Bosons with frustrated hopping on the face-centred cubic lattice at fixed chemical potential: moment bootstrap

Each site of the infinite face-centred cubic lattice holds any number of bosons, n = b†b. A site has 12 neighbours.
H = Σ_⟨ij⟩ (b_i†b_j + h.c.) + 6 Σ n_i(n_i − 1) − 10 Σ n_i.
Bound e, the lowest energy per site over all particle numbers.

Bounds and proved ranges are rounded outwards (lower ends down, upper ends up). Gaps come from the rounded bounds.

For a first lower bound, dropping (b_i + b_j)†(b_i + b_j) ≥ 0 from every bond leaves 6n(n − 1) − 22n on each site. For n = 0, 1, 2, … this convex function starts 0, −22, −32, −30, −16, so e ≥ −32.

Trial states give the upper bounds −12.30 from a mean-field product with ⟨n⟩ = 1.51 and |⟨b⟩| = 1.04; −12.39 from a product of clusters of 4 sites.

The bootstrap works with the moments of a large periodic lattice's ground state, which stays a ground state when averaged over the space group, complex conjugation and the global phase. Let 1 be a neighbour of site 0, and average over the choices. Then
e = −10⟨n⟩ + 6⟨b†²b²⟩ + 12⟨b₀†b₁⟩.
Minimizing this under constraints that the ground state obeys gives a lower bound. For any operators O, the matrix ⟨O†O′⟩ is positive (positivity), and ⟨[H, O]⟩ = 0 (stationarity). As no O can lower the energy, the matrix G(O, O′) = ½⟨O†[H, O′] + O′†[H, O]⟩ is positive too (stability). For example,
G(b, b) = 10⟨n⟩ − 12⟨b†²b²⟩ − 12⟨b₀†b₁⟩
G(b†, b†) = −10 + 14⟨n⟩ + 12⟨b†²b²⟩ + 12⟨b₀†b₁⟩
G(n, n) = −12⟨b₀†b₁⟩
G(b², b²) = 8⟨b†²b²⟩ − 24⟨b†³b³⟩ − 24⟨b₀†²b₀b₁⟩
G(b†b², b†b²) = −2⟨b†²b²⟩ − 26⟨b†³b³⟩ − 12⟨b†⁴b⁴⟩ − 24⟨b₀†²b₀b₁⟩ − 12⟨b₀†³b₀²b₁⟩
G(b†², b†²) = −16 + 112⟨n⟩ + 136⟨b†²b²⟩ + 24⟨b†³b³⟩ + 48⟨b₀†b₁⟩ + 24⟨b₀†²b₀b₁⟩
G(b, b†b²) = −2⟨b†²b²⟩ − 12⟨b†³b³⟩ − 12⟨b₀†²b₀b₁⟩

The first rung is positivity for the operators 1, b₀², b₀³, and b, b† and n on site 0 and its 12 neighbours. Later rungs add stationarity and stability, which grow with the moments in use, and these groups of operators with their adjoints (not counting any that the first rung has):
hops (24 operators): b_i†b_j, n_j on bonds at site 0
cubics (122 operators): b_i, n_i b_i, n_i b_j, b_i†b_j² on the hops' bonds
pairs (49 operators): b_i², b_i b_j there
quartics (73 operators): b_i†²b_i², b_i†²b_i b_j, n_i n_j there
integers: ⟨O†(n₀ − m)(n₀ − m − 1)O′⟩ is positive, for m = 0…3 and O of degree 2 or less
Each dual certificate is checked in interval arithmetic. Its residual is controlled by a priori bounds ⟨b†ᵏbᵏ⟩ ≤ 2.9, 5.2, 8.2, 13, … for k = 1, 2, …, which follow from G(bᵏ, bᵏ) ≥ 0.

Each row keeps the earlier constraints. Where there was a choice, the first column shows the gap that each candidate would leave, and the best was taken. Gaps to −12.39 are relative to the size of the best trial state's hopping energy, which is 4.42.
gap if added | added | moments | largest matrix | e ≥ | gap | seconds (other candidates excluded)
– | first rung | 11 | 14 | −16.67 | 97% | 0.03
– | stationarity and stability | 19 | 14 | −16.67 | 97% | 0.03
hops 48%, cubics 69%, pairs 97%, quartics 80%, integers 97%* | hops | 117 | 38 | −14.52 | 48% | 0.3
cubics 42%, pairs 46%, quartics 33%, integers 48%* | quartics | 320 | 111 | −13.85 | 33% | 1
cubics 30%, pairs 33%, integers 33% | cubics | 913 | 111 | −13.72 | 30% | 17
pairs 30%, integers 30% | integers | 913 | 111 | −13.70 | 30% | 12
– | pairs | 913 | 111 | −13.69 | 29% | 25
The last rung has 40 stationarity equations. Its gap is 50% without stability, 42%* without quartics, 35% without hops, 33% without cubics, 30% without integers, 30% without stationarity and 30% without pairs. An asterisk means that the solver stalled short of the optimum, and the entry is the best that was certified with those constraints or some of them.

Some optimal moments of the first and last rungs follow. They are uncertified, and quantities at an optimum use their unrounded values. Extremizing a moment on the last rung, with the energy held below the best trial state's, proves a range for it. A dash marks a first-rung moment that isn't in e, or a range that wasn't calculated.
moment | first rung | last rung | proved range
⟨n⟩ | 1.67 | 1.58 | 1.16 to 1.88
⟨b†²b²⟩ | 1.11 | 1.24 | 0.40 to 1.90
⟨b₀†b₁⟩ | −0.56 | −0.44 | −0.51 to −0.25
⟨n₀n₁⟩ | – | 2.479 | –
⟨b†³b³⟩ | – | 0.176 | –
At the last optimum, G(b, b†b²)² ≤ G(b, b) G(b†b², b†b²) reads 1.25² ≤ 6.24 × 5.41. The density is strictly between 1 and 2, which excludes a Mott insulator of integer filling. In all, −13.69 ≤ e ≤ −12.39. Fitted to the last rung's moments, the operator A ≈ b₀ + 0.56n₀b₀ + 0.14 Σ_j b_j − 0.021n₀ Σ_j b_j + 0.28 Σ_j n_j b_j has ⟨A†A⟩ = 0.011 before rounding, against 1.6 for its first term alone, so its square is a nearly tight constraint.

With stationarity, stability, hops, quartics and cubics added, at other chemical potentials:
coefficient of Σ n | e ≥ | trial state's e | ⟨n⟩
−4 | −5.91 | −4.88 | 0.72 to 1.30
−7 | −9.39 | −8.26 | 0.90 to 1.61
−13 | −18.79 | −17.35 | 1.43 to 2.14
−16 | −24.61 | −23.10 | 1.68 to 2.39